A ladder of bounds on the lowest ¹A₁, ³B₂ and ¹B₂ levels of Li₂He⁶⁺ (isosceles triangle with apex angle 45°, R = 1 bohr)

Two electrons move in the continuum around fixed nuclei: Li(1) and Li(2) are each a distance R from He, at an angle of 45°, where R = 1. In atomic units Ĥ = h₁ + h₂ + 1/r₁₂, with h = −∇²/2 − 3/r_Li(1) − 2/r_He − 3/r_Li(2). Energies omit the nuclear repulsion, 9/0.7654 + 2·6/1 ≈ 23.759. The point group is C2v, with Li(1) at (0, 0.38, −0.23), He at (0, 0, 0.69) and Li(2) at (0, −0.38, −0.23). In each of the sectors ¹A₁ (totally symmetric), ³B₂ (transforming like y) and ¹B₂, the levels are E₀ ≤ E₁ ≤ …, with each multiplet counted once. Enclose E₀.

Bounds are rounded outwards (lower ones and ρ down, upper ones up). Percentage gaps come from the printed numbers.

The simplest bound unites the centres. With the hydrogen-like g_A = −∇²/2 − 8/r_A, h = (3/8)g_Li(1) + (1/4)g_He + (3/8)g_Li(2), so dropping the repulsion and filling each g's shells gives at least −64 for singlets (1s²) and −40 for triplets (1s 2s). The states of h below −2.65 are counted by the eigenvalues above 1 of its Birman–Schwinger kernel. Expanding that in 1518 Sturmians, with a bound on the rest, shows that eigenvalue number 14 is at most 0.947, so there are only 13: 6×a₁ + 3×b₂ + 3×b₁ + a₂. Gaussian orbitals |i⟩ approximate those, and 3×a₁ + 2×b₂ + 2×b₁ + a₂ more allow for correlation. Bounds on their residuals prove h ≥ Σ eᵢ|i⟩⟨i| − 2.65(1 − P), where P projects on all 21. These are the main ones used below, with their radius about the centre of charge, their mean inverse distance from each kind of centre (which shows where they sit) and their e:

orbital | √⟨r²⟩ | ⟨1/r_Li(1)⟩ | ⟨1/r_He⟩ | e
1a₁ | 0.578 | 2.33 | 1.16 | −11.481
1b₂ | 0.738 | 2.25 | 0.97 | −8.063
2a₁ | 0.876 | 1.19 | 2.29 | −7.092
3a₁ | 1.4 | 1.00 | 0.74 | −4.537
2b₂ | 1.4 | 0.92 | 0.97 | −3.820
3b₂ | 1.8 | 0.82 | 0.59 | −3.291

¹A₁ has 9·10/2 (a₁⊗a₁) + 5·6/2 (b₂⊗b₂) + 5·6/2 (b₁⊗b₁) + 2·3/2 (a₂⊗a₂) = 78 configurations. ³B₂ has 9·5 (a₁⊗b₂) + 5·2 (b₁⊗a₂) = 55 configurations. ¹B₂ has 9·5 (a₁⊗b₂) + 5·2 (b₁⊗a₂) = 55 configurations. Without repulsion a configuration has its bare energy, the sum of its e. A state with an electron outside P is only known to lie above −11.481 − 2.65 = −14.131, a ceiling on every bound from these orbitals. Bazley's projection restores part of the repulsion: by Cauchy–Schwarz, 1/r₁₂ is at least the operator that is (Q r₁₂ Q)⁻¹ on a set Q of configurations and 0 elsewhere, so that replacement lowers every level.

Alone in Q, a configuration is lifted by 1/⟨r₁₂⟩, which is less than its true ⟨1/r₁₂⟩, while the others stay at their bare energies. The lowest few are:

sector | configuration | bare | ⟨r₁₂⟩ | bare + 1/⟨r₁₂⟩ | ⟨1/r₁₂⟩
¹A₁ | (1a₁)² | −11.481 − 11.481 = −22.962 | 0.7159 | −21.57 | 1.83
¹A₁ | 1a₁ 2a₁ | −11.481 − 7.092 = −18.573 | 0.9546 | −17.53 | 1.36
¹A₁ | (1b₂)² | −8.063 − 8.063 = −16.126 | 0.9059 | −15.02 | 1.57
¹A₁ | 1a₁ 3a₁ | −11.481 − 4.537 = −16.018 | 1.333 | −15.27 | 1.04
³B₂ | 1a₁ 1b₂ | −11.481 − 8.063 = −19.544 | 0.9900 | −18.53 | 1.15
³B₂ | 1a₁ 2b₂ | −11.481 − 3.820 = −15.301 | 1.474 | −14.62 | 0.806
³B₂ | 1b₂ 2a₁ | −8.063 − 7.092 = −15.155 | 1.147 | −14.28 | 0.998
³B₂ | 1a₁ 3b₂ | −11.481 − 3.291 = −14.772 | 1.683 | −14.18 | 0.711
¹B₂ | 1a₁ 1b₂ | −11.481 − 8.063 = −19.544 | 0.6591 | −18.03 | 2.06
¹B₂ | 1a₁ 2b₂ | −11.481 − 3.820 = −15.301 | 1.461 | −14.62 | 0.894
¹B₂ | 1b₂ 2a₁ | −8.063 − 7.092 = −15.155 | 1.128 | −14.27 | 1.12
¹B₂ | 1a₁ 3b₂ | −11.481 − 3.291 = −14.772 | 1.674 | −14.17 | 0.781

With Q made of all configurations of the lowest orbitals (9.9 s in all), each sector's first two levels are bounded as follows:

orbitals | size of Q in ¹A₁ | E₀ ≥ | E₁ ≥ | size of Q in ³B₂ | E₀ ≥ | E₁ ≥ | size of Q in ¹B₂ | E₀ ≥ | E₁ ≥
1 | 1 | −21.566 | −18.573 | 0 | −19.544 | −15.301 | 0 | −19.544 | −15.301
2 | 2 | −21.515 | −18.573 | 1 | −18.534 | −15.301 | 1 | −18.027 | −15.301
3 | 4 | −21.493 | −17.495 | 2 | −18.533 | −15.301 | 2 | −18.016 | −15.301
4 | 5 | −21.486 | −17.494 | 2 | −18.533 | −15.301 | 2 | −18.016 | −15.301
6 | 12 | −21.451 | −17.483 | 4 | −18.511 | −15.301 | 4 | −18.004 | −15.301
9 | 21 | −21.446 | −17.467 | 10 | −18.503 | −14.772 | 10 | −17.972 | −14.772
13 | 34 | −21.435 | −17.439 | 21 | −18.494 | −14.610 | 21 | −17.943 | −14.611
17 | 57 | −21.373 | −17.407 | 36 | −18.462 | −14.566 | 36 | −17.913 | −14.572
21 | 78 | −21.337 | −17.395 | 55 | −18.434 | −14.558 | 55 | −17.779 | −14.561

For a normalized ψ of K symmetrized correlated Gaussians, λ = ⟨Ĥ⟩ is an upper bound and r = (Ĥ − λ)ψ is the residual. If λ < ρ ≤ E₁, then (Ĥ − E₀)(Ĥ − ρ) ≥ 0, which gives Temple's E₀ ≥ λ − ‖r‖²/(ρ − λ). Even with half its kinetic energy, h is certified to stay above −16.2. So with T the electrons' kinetic energy and any s > 0, Ĥ + c ≥ (T + s)/2 for c = 32.4 + s/2. Dividing the product by Ĥ + c discounts the residual's short wavelengths, and gives the weighted bound E₀ ≥ λ − μ(ρ + c)/(ρ − λ) for a certified μ ≥ 2⟨r|(T + s)⁻¹|r⟩. Both norms are rounded up far enough to cover the rounding of λ.

¹A₁ has ρ = −17.395, s = 5 and c = 34.9:

K | λ | ‖r‖² | μ | Temple's bound | weighted bound | seconds
4 | −21.117 | 30.9 | 0.219 | −29.42 | −22.147 | 0.07
8 | −21.198 | 21.0 | 0.0811 | −26.72 | −21.572 | 0.2
16 | −21.2242 | 12.9 | 0.0168 | −24.60 | −21.3011 | 0.3
32 | −21.2302 | 5.12 | 0.00256 | −22.57 | −21.2419 | 0.7
64 | −21.23115 | 2.28 | 0.000307 | −21.826 | −21.23256 | 2.5
128 | −21.231250 | 0.706 | 2.99×10⁻⁵ | −21.416 | −21.231387 | 8.9
256 | −21.2312587 | 0.371 | 4.99×10⁻⁶ | −21.3280 | −21.2312815 | 36

In the last row ρ − λ = 3.8362587, so the weighted bound subtracts 4.99×10⁻⁶·17.505/3.8362587 ≤ 0.0000228.

³B₂ has ρ = −14.558, s = 10 and c = 37.4:

K | λ | ‖r‖² | μ | Temple's bound | weighted bound | seconds
4 | −18.290 | 35.7 | 0.190 | −27.86 | −19.453 | 0.07
8 | −18.382 | 19.0 | 0.0536 | −23.36 | −18.703 | 0.2
16 | −18.4036 | 11.3 | 0.0132 | −21.35 | −18.4821 | 0.3
32 | −18.4092 | 5.93 | 0.00181 | −19.95 | −18.4200 | 0.8
64 | −18.40992 | 2.10 | 0.000225 | −18.956 | −18.41126 | 2.7
128 | −18.410001 | 0.883 | 3.72×10⁻⁵ | −18.640 | −18.410222 | 8.8
256 | −18.4100128 | 0.467 | 6.73×10⁻⁶ | −18.532 | −18.4100528 | 36

In the last row ρ − λ = 3.8520128, so the weighted bound subtracts 6.73×10⁻⁶·22.842/3.8520128 ≤ 0.0000400.

¹B₂ has ρ = −14.561, s = 10 and c = 37.4:

K | λ | ‖r‖² | μ | Temple's bound | weighted bound | seconds
4 | −17.484 | 33.3 | 0.210 | −28.9 | −19.125 | 0.07
8 | −17.580 | 22.7 | 0.0832 | −25.10 | −18.210 | 0.1
16 | −17.612 | 11.4 | 0.0191 | −21.35 | −17.755 | 0.3
32 | −17.6198 | 5.64 | 0.00413 | −19.47 | −17.6507 | 0.8
64 | −17.62143 | 2.60 | 0.000487 | −18.471 | −17.62507 | 2.6
128 | −17.621600 | 1.23 | 7.07×10⁻⁵ | −18.024 | −17.622128 | 9.6
256 | −17.6216240 | 0.497 | 1.08×10⁻⁵ | −17.785 | −17.6217046 | 37

In the last row ρ − λ = 3.0606240, so the weighted bound subtracts 1.08×10⁻⁵·22.839/3.0606240 ≤ 0.0000806.

Here are the lower bounds together. In brackets is each one's gap to the best upper bound, relative to the ionization energy (the ion's ground energy, from a separate trial function, less this level's upper bound: −11.480 + 21.231 = 9.751 for ¹A₁, −11.480 + 18.410 = 6.930 for ³B₂, −11.480 + 17.621 = 6.141 for ¹B₂).

method | ¹A₁ | ³B₂ | ¹B₂
united centres | −64 (439%) | −40 (312%) | −64 (755%)
bare | −22.962 (18%) | −19.544 (16%) | −19.544 (31%)
Bazley, one configuration | −21.566 (3.4%) | −18.534 (1.8%) | −18.027 (6.6%)
Bazley, 21 orbitals | −21.337 (1.1%) | −18.434 (0.35%) | −17.779 (2.6%)
Temple | −21.3280 (0.99%) | −18.532 (1.8%) | −17.785 (2.7%)
weighted | −21.2312815 (0.00023%) | −18.4100528 (0.00058%) | −17.6217046 (0.0013%)
E₀ ∈ | [−21.2312815, −21.2312587] | [−18.4100528, −18.4100128] | [−17.6217046, −17.6216240]

³B₂ − ¹A₁ is in [2.8212059, 2.8212687], and the first row whose bound on ³B₂ proves that order is "bare". ¹B₂ − ¹A₁ is in [3.6095541, 3.6096575], and the first row whose bound on ¹B₂ proves that order is "bare". Adding at least 23.759 for the centres puts ¹A₁ above 2.527, at least 11.527 above separated ground-state Li²⁺ + Li²⁺ + He²⁺ (−9/2 − 9/2 = −9). Adding at least 23.759 for the centres puts ³B₂ above 5.348, at least 14.348 above separated ground-state Li²⁺ + Li²⁺ + He²⁺. The lowest triplet is ³B₂, as the same methods give ³A₁ ≥ −17.606, ³B₁ ≥ −16.006 and at least −14.131 in every other sector. The last trial functions have these means, which are not bounds (Σ runs over the electrons, and equivalent centres are averaged):

state | kinetic energy | r₁₂ | 1/r₁₂ | Σ1/r_Li(1) | Σ1/r_He
¹A₁ | 8.917 | 0.784 | 1.632 | 4.511 | 2.357
³B₂ | 11.670 | 1.03 | 1.110 | 4.489 | 2.127
¹B₂ | 10.550 | 0.757 | 1.778 | 4.268 | 2.169